Handy–Bessis bounds for a superconducting island with Josephson energy 5 sin φ + 8 cos 2φ

A superconducting island has H = 4n² + V in units of its charging energy e²/2C, with V = 5 sin φ + 8 cos 2φ. The phase φ has period 2π, and n = −i d/dφ counts Cooper pairs, with no cut-off. V has a local minimum of −13.0 at φ ≈ −1.57; a local minimum of −3.00 at φ ≈ 1.57; local maxima of 8.39 at φ ≈ 0.157 and 2.98. Bound the lowest level, E₀.

Bounds, including derived ones, are rounded outwards (lower ones down, upper ones up). Widths come from the printed numbers.

The lowest state has no node, so cₜ = ∫ψ cos tφ dφ and sₜ = ∫ψ sin tφ dφ are the moments of a positive measure. For a test function h, (H − E)h = R with
  R = −4h″ + (5 sin φ + 8 cos 2φ − E)h.
At E = E₀, ∫Rψ dφ = 0. Taking h = cos tφ and sin tφ gives
  4cₜ₊₂ + [4t² − E]cₜ + 4cₜ₋₂ + 2.5sₜ₊₁ − 2.5sₜ₋₁ = 0
  −2.5cₜ₊₁ + 2.5cₜ₋₁ + 4sₜ₊₂ + [4t² − E]sₜ + 4sₜ₋₂ = 0
With c₀ = 1, in terms of E, c₁, s₁ and s₂,
  c₂ = 0.125E − 0.625s₁
  s₃ = (−40 + 5E − 25s₁ + 16Es₁)/64
  c₃ = −2c₁ + 0.25Ec₁ − 0.625s₂
  s₄ = (−120c₁ + 10Ec₁ − 281s₂ + 16Es₂)/64
  c₄ = (−312 − 281E + 16E² + 1725s₁ − 160Es₁)/512

Their Toeplitz matrix must be positive. Where that fails, some h has R > 0, which the integral above forbids at E₀. At E = −9,
  h = 2.5 − cos 2φ
  h″ = 4 cos 2φ
  R = 18.5 + 15 sin φ − 5 cos 2φ − 2.5 sin 3φ − 4 cos 4φ
R is positive, with minimum 2.0 at φ ≈ −1.57. As h > 0 too, the local energy E + R/h exceeds E, and E₀ > −9 (Barta).
At E = −5.8,
  h = 20 − 18 sin φ − 10 cos 2φ + 2 sin 3φ + cos 4φ
  h″ = 18 sin φ + 40 cos 2φ − 18 sin 3φ − 16 cos 4φ
  R = 31 + 28.6 sin φ − 4 cos 2φ − 15.9 sin 3φ + 24.8 cos 4φ + 10.5 sin 5φ + 4 cos 6φ
R is positive, with minimum 0.80 at φ ≈ −1.57. Also h > 0, so E₀ > −5.8.
At E = −5,
  h = −16 + 30 sin φ + 10 cos 2φ − 3 sin 3φ − cos 4φ
  h″ = −30 sin φ − 40 cos 2φ + 27 sin 3φ + 16 cos 4φ
  R = 35 + 33 sin φ − 4.5 cos 2φ + 24.5 sin 3φ − 21.5 cos 4φ − 14.5 sin 5φ − 4 cos 6φ
R is positive, with minimum 1.7 at φ ≈ −2.18 and −0.961. Here h changes sign at φ ≈ 0.408 and 2.73. Kept only where h < 0, so that hR < 0, the test function is a trial state of energy below E, so E₀ < −5.
The table has the best bounds found as more moments are used, each with an exactly checked h. Diagonalization guides the search for E. The interval's width is relative to the first excitation energy, E₁ − E₀ ≈ 8.45.

moments up to | matrix size | E₀ | width | seconds
harmonic 2 | 3 | [−13.1, 8.5] | 2.6 | 0.03
harmonic 4 | 5 | [−7.7, 1.2] | 1.1 | 0.03
harmonic 6 | 7 | [−5.71, −5.11] | 0.071 | 0.05
harmonic 8 | 9 | [−5.442, −5.419] | 0.0027 | 0.06
harmonic 10 | 11 | [−5.43077, −5.43032] | 5.3×10⁻⁵ | 0.09
harmonic 12 | 13 | [−5.4305467, −5.4305411] | 6.6×10⁻⁷ | 0.1
harmonic 14 | 15 | [−5.43054395, −5.43054389] | 7.1×10⁻⁹ | 0.2

Perturbation theory about the free island multiplies its lowest state by 1 + h₁ + h₂ + …, with
  h₁ = −1.25 sin φ − 0.5 cos 2φ
  h₂ = (−1800 sin φ − 225 cos 2φ + 200 sin 3φ + 36 cos 4φ)/1152
Its partial sums, of the terms as rounded, compare with the best bounds on E₀ as follows.

order | energy term | sum | (sum − nearer bound)/(E₁ − E₀)
0 and 1 | 0 | 0 | 0.64
2 | −5.125 | −5.125 | 0.036
3 | −75/16 ≈ −4.688 | −9.813 | −0.52
4 | ≈ −1.117 | −10.930 | −0.65
5 | 36425/4608 ≈ 7.905 | −3.025 | 0.28
6 | ≈ 16.154 | 13.129 | 2.2

Let E* be the lowest level for V = 2.5 sin φ + 8 cos 2φ. With test functions h,
  R = −4h″ + (2.5 sin φ + 8 cos 2φ − E)h
  4cₜ₊₂ + [4t² − E]cₜ + 4cₜ₋₂ + 1.25sₜ₊₁ − 1.25sₜ₋₁ = 0
  −1.25cₜ₊₁ + 1.25cₜ₋₁ + 4sₜ₊₂ + [4t² − E]sₜ + 4sₜ₋₂ = 0
  c₂ = (2E − 5s₁)/16
  s₃ = (−80 + 10E − 25s₁ + 64Es₁)/256
  c₃ = (−32c₁ + 4Ec₁ − 5s₂)/16
At E = −6,
  h = 2.4 − cos 2φ
  h″ = 4 cos 2φ
  R = 10.4 + 7.25 sin φ − 2.8 cos 2φ − 1.25 sin 3φ − 4 cos 4φ
R is positive, with minimum 0.70 at φ ≈ −1.57. Also h > 0, so E* > −6.
Moments up to harmonic 14 put E* in [−3.34964492, −3.34964487], and E* − E₀ in [2.08089897, 2.08089908].